Lower bounds from spin-reflection positivity for a C₁₂H₁₂ hydrocarbon with one square in the Pariser–Parr–Pople model

The molecule is C₁₂H₁₂, with the SMILES C=CC(C=C)=CC=CC1=CC=C1. Its 12 carbons, numbered in that order, have one π orbital each, and the 12 bonds are 1–2–3–4–5, 6–7–…–12, 3–6 and 9–12. The Hamiltonian is H = −t Σ hᵢⱼ + U Σ nᵢ↑nᵢ↓ + Σ Vᵢⱼ(nᵢ − 1)(nⱼ − 1), where hᵢⱼ = Σσ (c†ᵢσ cⱼσ + h.c.) hops along a bond. Here t = 2.4 eV and U = 8 eV. The geometry is idealized as flat, with bonds of 1.4 Å, regular rings, radial bonds from the rings and 120° angles in the chains; 1–2–3–4, 6–3–4–5, 2–3–6–7, 3–6–7–8, 6–7–8–9 and 7–8–9–12 are trans. The last sum has each pair of atoms once. At r Å apart, Vᵢⱼ is the screened form U/(2√(1 + 0.6117r²)) rounded to 0.01 eV, which at the shortest distances gives 2.70 eV at 1.40 Å, 2.17 eV at 1.98 Å and 1.87 eV at 2.42 Å.

E(M) is the lowest energy of this finite lattice model with 12 π electrons and Sᶻ = M, that is, with total spin at least M. We certify these energies and the spin gap.

Bounds are rounded outwards (lower ones down, upper ones up), unless marked ≈. Differences and percentages come from the printed numbers, and errors marked < are rounded up.

Atoms 1, 3, 5, 7, 9 and 11 form one sublattice, against six in the other, and we start from half the difference, M = 0. Exchange particles and holes for the down spins, with a sign on one sublattice. A state becomes a 924×924 matrix W, indexed by the occupations a of six up electrons and b of six down holes. H acts as L(W) = TW + WT + D∘W, where T is the spinless hopping, ∘ multiplies entries, and D(a, b) = ½Σᵢⱼ Vᵢⱼ(aᵢ − bᵢ)(aⱼ − bⱼ) with Vᵢᵢ = 8 eV. Moving one electron from atom 1 to 2 costs D = 8 − 2.7 = 5.3 eV. The matrix V has no eigenvalue below 4.65 eV, so the cross term −a·Vb is minus a Gram matrix.

Replacing a Hermitian W by |W| can't raise that term and changes no other, so some lowest state has W₀ ⪰ 0 (Lieb). If W ≻ 0 and L(W) ⪰ eW, then E(0) tr(W₀W) = tr(W₀L(W)) ≥ e tr(W₀W). This matrix form of Barta's bound needs only 924×924 factorizations for 853,776 amplitudes. The Hückel levels are ±5.294, ±4.800, ±3.210, ±2.400, ±1.409 and 0 (twice) eV. W = 1 has L(W) = 2T, so the lowest six give e ≈ 2×(−17.113) = −34.226 eV. The best determinant found gives −19.78486 eV and a converged Lanczos vector −21.77630 eV. Errors below are measured from the latter, as shares of the correlation energy between the two, 1.99144 eV.

The matrix exp(−βT) is a projected spin-density-wave state, and multiplying its entries by exp(−gD), a Jastrow factor, keeps it positive (β and g are in 1/eV). With tr W² = 1 and δ = 10⁻⁷ added to the diagonal, the largest e and the Rayleigh quotient bracket E(0) (a dash is below −100):

β | g = 0 | g = 0.02 | g = 0.05 | g = 0.07 | g = 0.1
0.2 | [−24.5, −18.0] | [−24.8, −17.4] | [−25.6, −16.1] | [−26.2, −15.2] | [−27.0, −13.7]
0.4 | [–, −20.2] | [−60, −20.6] | [−23.3, −20.5] | [−23.3, −20.2] | [−24.2, −19.3]
0.5 | [–, −20.0] | [−89, −20.7] | [−28.0, −21.11] | [−22.76, −21.00] | [−23.6, −20.3]
1 | [–, −19.0] | [–, −20.1] | [−55, −21.16] | [−38, −21.48] | [−30.8, −21.41]
2 | [–, −18.6] | [–, −19.7] | [−84, −20.84] | [−65, −21.23] | [−50, −21.30]
5 | [–, −18.4] | [–, −19.6] | [–, −20.7] | [–, −21.14] | [–, −21.23]

The best lower bound here, at β = 0.5 and g = 0.07, errs by 49%, and the best upper bound, at β = 1 and g = 0.07, by 15%. The latter state's own lower bound is worse than that of W = 1. Lanczos vectors grown from W = 1 needn't be positive, so δ is tuned for their lower bounds.

steps | least eigenvalue of W | δ | E(0) ≥ | error | E(0) ≤ | error
4 | −0.03 | 0.1 | −27.61 | 293% | −17.838 | 198%
8 | −0.009 | 0.1 | −24.32 | 128% | −21.297 | 24%
12 | −0.005 | 0.1 | −27.44 | 284% | −21.719 | 2.9%
16 | −0.001 | 0.01 | −26.52 | 238% | −21.7695 | 0.34%
24 | −10⁻⁴ | 3×10⁻⁴ | −22.79 | 51% | −21.77613 | 0.0085%
32 | −10⁻⁵ | 10⁻⁴ | −22.15 | 19% | −21.77630 | <0.0006%

After 97 Lanczos steps, W's eigenvalues begin 0.605, 0.604, 0.187, 0.187 and 0.143, and 14 of the 924 are below 10⁻⁷. With δ = 10⁻⁹ it proves −21.77631 ≤ E(0) ≤ −21.77630 eV, in 12 s. Other sectors go the same way.

M | size of W | free electrons | E(M) ≥ | E(M) ≤ | E(M) − E(M − 1)
0 | 924 | −34.226 | −21.7764 | −21.7763 | –
1 | 792 | −34.226 | −21.5385 | −21.5384 | [0.2378, 0.2380]
2 | 495 | −31.408 | −19.6843 | −19.6842 | [1.8541, 1.8543]
3 | 220 | −26.608 | −16.7832 | −16.7831 | [2.9010, 2.9012]
4 | 66 | −20.188 | −12.7781 | −12.7780 | [4.0050, 4.0052]
5 | 12 | −10.588 | −6.7131 | −6.7130 | [6.0649, 6.0651]
6 | 1 | 0.000 | 0.0000 | 0.0000 | [6.7130, 6.7131]

So the ground state is a singlet, and the lowest state of higher spin is 0.2378 to 0.2380 eV above it, against 0.000 eV for free electrons.